The saturation field of the spin-(1, 3/2) Heisenberg chain with single-ion anisotropy and biquadratic exchange

Each cell n ∈ ℤ has spins aₙ and bₙ of lengths 1 and 3/2 (ħ = 1), and

H = H₀ − h Sᶻ_total, with H₀ = Σₙ [aₙ·bₙ + bₙ·aₙ₊₁ − 0.25 [(aᶻₙ)² + (bᶻₙ)²] − 0.2 [(aₙ·bₙ)² + (bₙ·aₙ₊₁)²]].

Bracket h_sat, the least h at which the polarized state is a ground state.

Bounds and percentage ranges are rounded outwards (lower ends down, upper ends up), but values after ≈ are rounded to the nearest. Excesses come from the printed numbers.

The polarized state has ⟨H₀⟩ = 2 × 3/2 − 0.25 × 1 − 0.25 × 9/4 − 2 × 0.2 × 9/4 = 1.2875 per cell. A magnon (one spin lowered by a step) of momentum k costs an eigenvalue of h + T, where the Hermitian matrix T has

T_aa = −2.45, T_bb = −1.3, T_ab = 0.45√6 (1 + e^(−ik)).

With u = cos k, det(h + T) = h² − 3.75h − 2.43u + 0.755. This is h² − 3.75h − 1.675 at k = 0 and (h − 1.3)(h − 2.45) at k = π. Over all k, the largest root in h occurs at k = 0. Below it a magnon lowers the energy, so h_sat ≥ h₁ = (75 + √8305)/40 ≈ 4.15329.

N magnons that change H₀ by E prove h_sat ≥ −E/N. A site named twice is lowered twice. On Bloch sums of the magnon pairs a₁a₁, a₁b₁, b₁b₁ and b₁a₂ with momentum 0, H₀ changes by [[−6.6, 0.65√6, −0.4√3, 0.65√6], [0.65√6, −3.25, 1.1√2, 0], [−0.4√3, 1.1√2, −3.5, 1.1√2], [0.65√6, 0, 1.1√2, −3.25]], with lowest level at most −8.3208, so h_sat ≥ 4.1604, above h₁. Each row below limits the span from the first magnon to the last, in sites ordered a₁, b₁, a₂, …, which cramps the larger N.

N | greatest span | states | momentum | mean span | h_sat ≥ | above h₁?
2 | 48 | 98 | 0 | 0.8 | 4.3754 | yes
3 | 24 | 649 | 0 | 7.0 | 4.3080 | yes
4 | 12 | 884 | 0 | 7.0 | 4.3508 | yes
5 | 8 | 856 | 0 | 6.1 | 4.2174 | yes
6 | 6 | 605 | 0 | 5.0 | 3.9801 | no

The two magnons favour a₁a₁ (42%), a₁b₁ (14%) and b₁a₂ (14%), with the rest spread over other configurations.

From above, H is the sum of the translates of

K = a₁·b₁ + b₁·a₂ − (1/8) [(aᶻ₁)² + (aᶻ₂)²] − (1/4) (bᶻ₁)² − (1/5) [(a₁·b₁)² + (b₁·a₂)²] − h[(1/2) (aᶻ₁ + aᶻ₂) + bᶻ₁],

whose polarized state lies below all its states with 1, 2, 3 and 4 magnons beyond h ≈ 4.153, 4.5211, 4.116 and 3.818 respectively (no larger number needs more than the highest of these), so h_sat ≤ 4.522. Longer runs of sites, and added terms that cancel between translates, give these upper bounds:

best cluster tried of each length | equal shares | best terms added | excess over 4.3754 | time
a₁b₁a₂ | 4.522 | 4.522 | 3.4% | 0.05 s
a₁…b₂ | 6.266 | 4.473 | 2.2% | 0.1 s
a₁…a₃ | 5.765 | 4.434 | 1.3% | 0.4 s
a₁…b₃ | 5.355 | 4.417 | 0.95% | 7 s

So 4.3754 ≤ h_sat ≤ 4.417, which exceeds h₁ by 5.3 to 6.4%. The lower bound comes from the row with N = 2 and greatest span 48, and the upper from the row a₁…b₃, by separate certificates that are not printed.

With coupling g on (aₙ·bₙ)² + (bₙ·aₙ₊₁)², and 2, 3 and 4 magnons kept within spans of only 32, 16 and 10 sites, which can understate or hide their binding:

g | h₁ | reached at | from 2 to 4 magnons | best upper bound on a₁…a₃
−0.1 | (40 + √2310)/20 ≈ 4.4031 | k = 0 | not needed | 4.4032
−0.3 | (35 + √1855)/20 ≈ 3.9035 | k = 0 | 4.5993 (N = 2) | 4.6380
−0.4 | (65 + √6585)/40 ≈ 3.6537 | k = 0 | 4.8703 (N = 2) | 4.8936
−0.6 | (55 + √5065)/40 ≈ 3.1542 | k = 0 | 5.4587 (N = 2) | 5.4676
−0.8 | (45 + √3745)/40 ≈ 2.6549 | k = 0 | 6.0721 (N = 2) | 6.0757